Temple and Lehmann bounds for the Deutsch potential in the g wave

In the continuum in three dimensions, H = −½∇² + V(r) in atomic units, with V(r) = −(1 − e^(−5r))/r. Bound the lowest level E with ℓ = 4, using N-term polynomials in r times r⁵ e^(−0.2r) or in r² times r⁵ e^(−0.0035r²) as reduced radial functions. Errors are relative to the binding energy.

Bounds are rounded outwards (lower ones down, upper ones up), and Temple's parameter ρ is rounded down. Errors and the gap come from the printed numbers; errors marked "under" are worst cases, rounded up.

Temple's bound, E ≥ ⟨H⟩ − σ²/(ρ − ⟨H⟩) with σ² = ⟨H²⟩ − ⟨H⟩², follows from (H − E)(H − ρ) ≥ 0. It needs a ρ above ⟨H⟩ and no higher than the rest of this sector's spectrum. Interval arithmetic shows V ≥ −1/r. That Coulomb potential, a constant plus ½[−b/r] with b = 2, adds ½[−b²/(2n + 10)²] to that constant for n nodes. It therefore has its second level at ½[−(2/12)²] ≈ −0.013889, so take ρ = −0.0139. For reference, node counting gives −0.0200000001 < E < −0.0199999999. The tables give the N-term Ritz upper bound, that state's variance and Temple bound, and Lehmann's lower bound. Brackets give errors from the middle of the node count's interval.

For u = r⁵ e^(−0.2r), Hu/u = e^(−5r)/r − 0.02. ⟨e^(−5r)/r⟩ = 1024/5147278302366225 ≈ 1.98940×10⁻¹³, so ⟨H⟩ ≈ −0.0199999999998. The square is 0.0004 − 0.04e^(−5r)/r + e^(−10r)/r², so ⟨H²⟩ ≈ 0.0004000000 − 8×10⁻¹⁵ + 3×10⁻¹⁶ ≈ 0.0004000000 and σ² ≈ 3.2743×10⁻¹⁶, from unrounded values. Temple subtracts (3.2743×10⁻¹⁶)/0.0061000 ≈ 5.368×10⁻¹⁴.
With u normalized and ru added, the matrices of 1, H and H² are S ≈ [[1, 27.5], [27.5, 825]], H ≈ [[−0.02, −0.55], [−0.55, −16]] and G ≈ [[0.0004, 0.011], [0.011, 0.314444]]. From the unrounded entries, Ritz's equation is λ² + 0.0327272727252λ + 0.000254545454505 ≈ 0. Lehmann's bound, the best Temple bound in the span, is the root below ρ of det(G − ρH − λ(H − ρS)), here λ² + 0.022704564708λ + 0.000054091294162 ≈ 0.
N | Ritz | its σ² | its Temple bound | Lehmann
1 | −0.01999999999 (under 6×10⁻⁷%) | 3.27×10⁻¹⁶ | −0.02000000000 (under 5×10⁻⁷%) | −0.02000000000 (under 5×10⁻⁷%)
2 | −0.01999999999 (under 6×10⁻⁷%) | 3.27×10⁻¹⁶ | −0.02000000000 (under 5×10⁻⁷%) | −0.02000000000 (under 5×10⁻⁷%)
3 | −0.01999999999 (under 6×10⁻⁷%) | 3.27×10⁻¹⁶ | −0.02000000000 (under 5×10⁻⁷%) | −0.02000000000 (under 5×10⁻⁷%)
At N = 3, the Ritz state's innermost 1% of probability carries over 99% of σ², and its outermost 1% carries under 1%.

For u = r⁵ e^(−0.0035r²), Hu/u = −1/r + 0.0385 − 0.0000245r² + e^(−5r)/r. ⟨1/r⟩ = 64√70/(7875√π) ≈ 0.0383622, ⟨r²⟩ = 5500/7 ≈ 785.714 and ⟨e^(−5r)/r⟩ ≈ 1.93635×10⁻¹⁵, so ⟨H⟩ ≈ −0.0191122. The square is 1/r² − 0.077/r + 0.00148225 + 0.000049r − 0.0000018865r² + 0.00000000060025r⁴ − 2e^(−5r)/r² + 0.077e^(−5r)/r − 0.000049r e^(−5r) + e^(−10r)/r², so ⟨H²⟩ ≈ 0.001555556 − 0.002953889 + 0.001482250 + 0.001342677 − 0.001482250 + 0.000437938 − 2×10⁻¹⁵ + 1×10⁻¹⁶ − 4×10⁻¹⁹ + 2×10⁻¹⁸ ≈ 0.00038228 and σ² ≈ 0.00001700. Temple subtracts 0.00001700/0.005212 ≈ 0.003262.
Adding r²u gives S ≈ [[1, 785.714], [785.714, 729592]], H ≈ [[−0.0191122, −15.0266], [−15.0266, −12978.1]] and G ≈ [[0.000382281, 0.298276], [0.298276, 249.789]]. From the unrounded entries, Ritz's equation is λ² + 0.0294807λ + 0.000198163 ≈ 0. Lehmann's is λ² + 0.0201008λ − 0.0000479852 ≈ 0.
N | Ritz | its σ² | its Temple bound | Lehmann
1 | −0.01911 (4.5%) | 0.0000170 | −0.0224 (12%) | −0.0224 (12%)
2 | −0.01911 (4.5%) | 0.0000170 | −0.0224 (12%) | −0.0223 (12%)
3 | −0.01978 (1.1%) | 8.18×10⁻⁶ | −0.0212 (6.0%) | −0.02073 (3.7%)
4 | −0.01979 (1.1%) | 7.98×10⁻⁶ | −0.0212 (6.0%) | −0.02072 (3.6%)
6 | −0.0199325 (0.34%) | 4.39×10⁻⁶ | −0.02067 (3.4%) | −0.02033 (1.7%)
8 | −0.019972 (0.14%) | 2.59×10⁻⁶ | −0.02040 (2.0%) | −0.02016 (0.80%)
At N = 8 (2.0 s), the Ritz state's innermost 1% of probability carries 62% of σ², and its outermost 1% carries 4%.

With ρ = −0.0139, the tables give at best −0.02000000000 ≤ E ≤ −0.01999999999, a gap of 5.0×10⁻⁸%.